Two equal rooms joined by three doors

The hard box 0 < x < 6, 0 < y < 6 has a thin hard wall at x = 3, open for 0 < y < 1, 2 < y < 3 and 5 < y < 6. Bound the lowest levels of the continuum −∇².

Bounds, including those on the lowest level's shift, are rounded outwards (lower ones down, upper ones up). Gaps and the shift come from the printed numbers.

Without the wall, the first levels are π²/18 = 0.5483 and 5π²/36 = 1.3708. With the doors shut, the first is 5π²/36 = 1.3708. At energy E, the mode sin qy with q = mπ/6 has κ = √(q² − E), and with unit value at the wall and zero at both ends, its slope drops there by D = 2κ coth 3κ.

Weinstein's method lowers the levels by relaxing ψ = 0 on the wall to the single condition ∫gψ dy = 0. Take g = 5 on (1, 1.25), 4 on (1.25, 1.75), 11 on (1.75, 2), 12 on (3, 3.25), 4 on (3.25, 4.75) and 3 on (4.75, 5), so that G = ∫g sin qy dy = [5 cos(q) − cos(5q/4) + 7 cos(7q/4) − 11 cos(2q) + 12 cos(3q) − 8 cos(13q/4) − cos(19q/4) − 3 cos(5q)]/q. At E = 1.24:

m | κ | D | G | G²/D ≤
1 | 0.982774i | −10.043 | 12.8605 | −16.46
2 | 0.37865i | 0.3518 | −0.097 | 0.03
3 | 1.108 | 2.222 | 0.937 | 0.40
4 | 1.774 | 3.548 | 2.503 | 1.77
5 | 2.3694 | 4.739 | −3.236 | 2.21
6 | 2.9376 | 5.875 | −4.131 | 2.91
7 | 3.492 | 6.984 | −3.229 | 1.50
8 | 4.038 | 8.076 | 3.581 | 1.59
9 | 4.579 | 9.158 | 3.334 | 1.22
10 | 5.116 | 10.23 | −2.315 | 0.53

The later terms add at most 3.45, for a total of at most −0.85. A negative total means that the constraint removes the one level below E, so λ₁ ≥ 1.24. From above, let ψ solve −∇²ψ = Eψ in each room. Across the doors it is piecewise linear, with 0 at the ends and 1 at 0.5, 6 at 2.5 and 1 at 5.5. Its transform is F = [4 sin(q/2) − 2 sin(q) − 12 sin(2q) + 24 sin(5q/2) − 12 sin(3q) − 2 sin(5q) + 4 sin(11q/2)]/q². At E = 1.3:

m | κ | D | F | F²D ≤
1 | 1.01284i | −19.58 | 3.139 | −192.9
2 | 0.45097i | 0.1997 | 1.466 | 0.5
3 | 1.0805 | 2.168 | −1.343 | 4.0
4 | 1.757 | 3.514 | −2.369 | 19.8
5 | 2.3567 | 4.713 | 1.507 | 10.8
6 | 2.9274 | 5.855 | 2.432 | 34.7
7 | 3.4833 | 6.967 | 1.306 | 11.9
8 | 4.0306 | 8.061 | −1.777 | 25.5
9 | 4.5724 | 9.145 | −0.870 | 7.0
10 | 5.110 | 10.22 | 0.817 | 6.9

The later terms add at most 55.5, for a total of at most −16.3. This has the sign of ∫|∇ψ|² − Eψ², so λ₁ ≤ 1.3. With several functions of each kind the sums become matrices, whose negative eigenvalues count the levels. The first row below starts afresh, with a constant g on each piece of wall and a single hat function in each door, and later rows subdivide these, most finely near the wall's tips. Levels that the first row already fixes to within 0.05% are left out.

functions g, ψ | λ₁ | λ₃ | λ₅ | λ₁'s gap/shift | time
2, 3 | 1.18 to 1.30 | 2.00 to 2.15 | 2.83 to 3.45 | 110% | 0.1 s
10, 7 | 1.249 to 1.276 | 2.106 to 2.126 | 3.370 to 3.416 | 25% | 0.2 s
18, 17 | 1.2577 to 1.2645 | 2.112 to 2.118 | 3.385 to 3.398 | 6.2% | 0.2 s
38, 41 | 1.26073 to 1.26126 | 2.114 to 2.116 | 3.391 to 3.393 | 0.48% | 0.5 s

The shift of λ₁ from the shut room is 0.1095 to 0.1101, and the table divides by the first. This shift is also the splitting from the lowest odd state, since that ignores the doors.